A lower bound from overlapping impurity models for a C₂₀H₁₄ hydrocarbon with four hexagons in the Hubbard model

The molecule is C₂₀H₁₄, with the SMILES C=C1C=CC=C2C1=CC=C1C3=CC=CC(=C)C3=CC=C21. Its 20 carbons, numbered in that order, have one π orbital each, and the 23 bonds are 1–2–…–16, 17–18–19–20, 2–7, 6–20, 10–20, 11–17 and 15–17. The Hamiltonian is H = −t Σ hᵢⱼ + U Σ nᵢ↑nᵢ↓, where hᵢⱼ = Σσ (c†ᵢσ cⱼσ + h.c.) hops along a bond. Here t = 1 and U = 4, so energies are in units of t.

We bound E₀, the lowest energy of this finite lattice model with 20 π electrons, by writing H as small impurity models plus free electrons.

Bounds are rounded outwards (lower ones down, upper ones up). Gaps and their percentages come from the printed numbers.

The Hückel levels are ±2.522, ±2.245, ±1.818, ±1.553, ±1.365, ±1.304, ±1.070, ±0.826, ±0.697 and ±0.057, so 20 free electrons close a shell below a gap of 0.114. The best determinant found, which breaks spin symmetry with |n↑ − n↓| up to 0.89, gives −10.570 and a matrix-product state of bond dimension 320 gives E₀ ≤ −12.682. The difference, 2.112, serves as the correlation energy.

Let P be the spin-summed density matrix of free electrons at a temperature τ. For τ = 1, the best of seven tried for single atoms, the chemical potential is 0.00 and the occupations, each rounded from its full value, are 1.85, 1.81, 1.72, 1.65, 1.59, 1.57, 1.49, 1.39, 1.34, 1.03, 0.97, 0.66, 0.61, 0.51, 0.43, 0.41, 0.35, 0.28, 0.19 and 0.15. In P, atom i is tied to just one other orbital, its bath fᵢ ∝ Σ Pᵢⱼcⱼ over j ≠ i. Since 4n↑n↓ = 2(n − 1)² + 2(n − 1), we take from H, for each atom, the two-orbital piece 2(nᵢ − 1)² − vΣσ(c†ᵢσfᵢσ + h.c.), with fᵢ normalized. What remains has no interaction, and the lowest energies of all the parts add up to a lower bound, although the fᵢ overlap. A piece's lowest energy is 1 − √(1 + 4v²). Below, fᵢ is row i of 100P, rounded and without its smallest entries, for the first of the equivalent atoms; v is tuned; and the slack is the piece's mean in the symmetry-averaged trial state less its bound.

atoms | fᵢ ∝ | v | energy ≥ | slack
1, 16 | 41c₂ − 3c₄ − 3c₈ − 2c₆ | 0.4 | −0.2807 | 0.108
2, 15 | 41c₁ + 38c₃ + 36c₇ − 5c₅ − 2c₉ − 2c₂₀ | 0.8 | −0.8868 | 0.145
3, 14 | 41c₄ + 38c₂ − 5c₆ − 2c₈ | 0.56 | −0.5015 | 0.130
4, 13 | 41c₃ + 41c₅ − 5c₇ − 3c₁ − 2c₂₀ | 0.62 | −0.5930 | 0.098
5, 12 | 41c₄ + 39c₆ − 5c₂ − 2c₈ − 2c₁₀ − 2c₁₉ | 0.59 | −0.5468 | 0.133
6, 11 | 39c₅ + 37c₇ + 36c₂₀ − 5c₃ − 5c₉ − 2c₁ − 2c₁₁ − 2c₁₈ | 0.71 | −0.7368 | 0.147
7, 17 | 39c₈ + 37c₆ + 36c₂ − 5c₄ − 4c₁₀ − 2c₁₉ | 0.7 | −0.7205 | 0.160
8, 18 | 41c₉ + 39c₇ − 5c₂₀ − 3c₁ − 2c₃ − 2c₅ − 2c₁₁ | 0.58 | −0.5316 | 0.111
9, 19 | 41c₈ + 39c₁₀ − 5c₆ − 2c₂ − 2c₁₂ − 2c₁₇ − 2c₁₉ | 0.6 | −0.5621 | 0.117
10, 20 | 39c₉ + 37c₂₀ + 36c₁₁ − 5c₁₈ − 4c₇ − 2c₅ − 2c₁₃ − 2c₁₅ | 0.72 | −0.7532 | 0.156

The 20 pieces add up to at least −12.226. H's one-body matrix less theirs has eigenvalues e = ±0.6934, ±0.4963, ±0.2557, ±0.1661, ±0.0980, ±0.0855, ±0.0306, ±0.0018, ±0.0017 and ±0.0011, and the remainder is Σ e(n − 1) over those orbitals. With 20 electrons Σ e(n − 1) is at least −3.661, so E₀ ≥ −3.661 − 12.226 = −15.887. The 20 pieces' slacks add up to 2.610, which is 81% of the 3.205 between this and the upper bound. The pieces take so much hopping that the gap at the Fermi level shrinks from 0.114 to almost nothing in the remainder.

With P unrounded, τ sets how far the baths reach. A piece can also be a bond with its baths (orthogonalized to it and each other), any one-body terms and tuned shares of U. Each bound is found and verified in about 0.1 s for atoms and 0.9 s for bonds, and gaps are shares of the correlation energy.

τ | neighbours' share of Σ Pᵢⱼ², i ≠ j | E₀ ≥ from 20 atoms | gap | E₀ ≥ from 23 bonds | gap
0.1 | 88% | −17.918 | 248% | −15.918 | 153%
0.2 | 89% | −17.560 | 231% | −15.632 | 140%
0.3 | 91% | −17.125 | 210% | −15.236 | 121%
0.5 | 95% | −16.398 | 176% | −14.513 | 87%
0.7 | 97% | −16.042 | 159% | −14.135 | 69%
1 | 99% | −15.893 | 152% | −13.890 | 57%
2 | 99.9% | −15.989 | 157% | −14.183 | 71%

Without baths, the bounds and gaps are −26.916 (674%) for atoms, −22.451 (463%) for bonds, −17.771 (241%) for triples and −14.942 (107%) for connected sets of four. At best, −13.890 ≤ E₀ ≤ −12.682. At other U, the best of those temperatures give:

U | best determinant | E₀ ≤ | τ | E₀ ≥ from atoms | gap | τ | E₀ ≥ from bonds | gap
0.5 | −24.421 | −24.514 | 0.1 | −25.001 | 524% | 0.2 | −24.718 | 219%
1 | −21.998 | −22.309 | 0.3 | −23.298 | 318% | 0.3 | −22.736 | 137%
2 | −17.305 | −18.426 | 0.5 | −20.352 | 172% | 0.7 | −19.204 | 69%
8 | −5.621 | −7.176 | 2 | −10.341 | 204% | 2 | −8.225 | 67%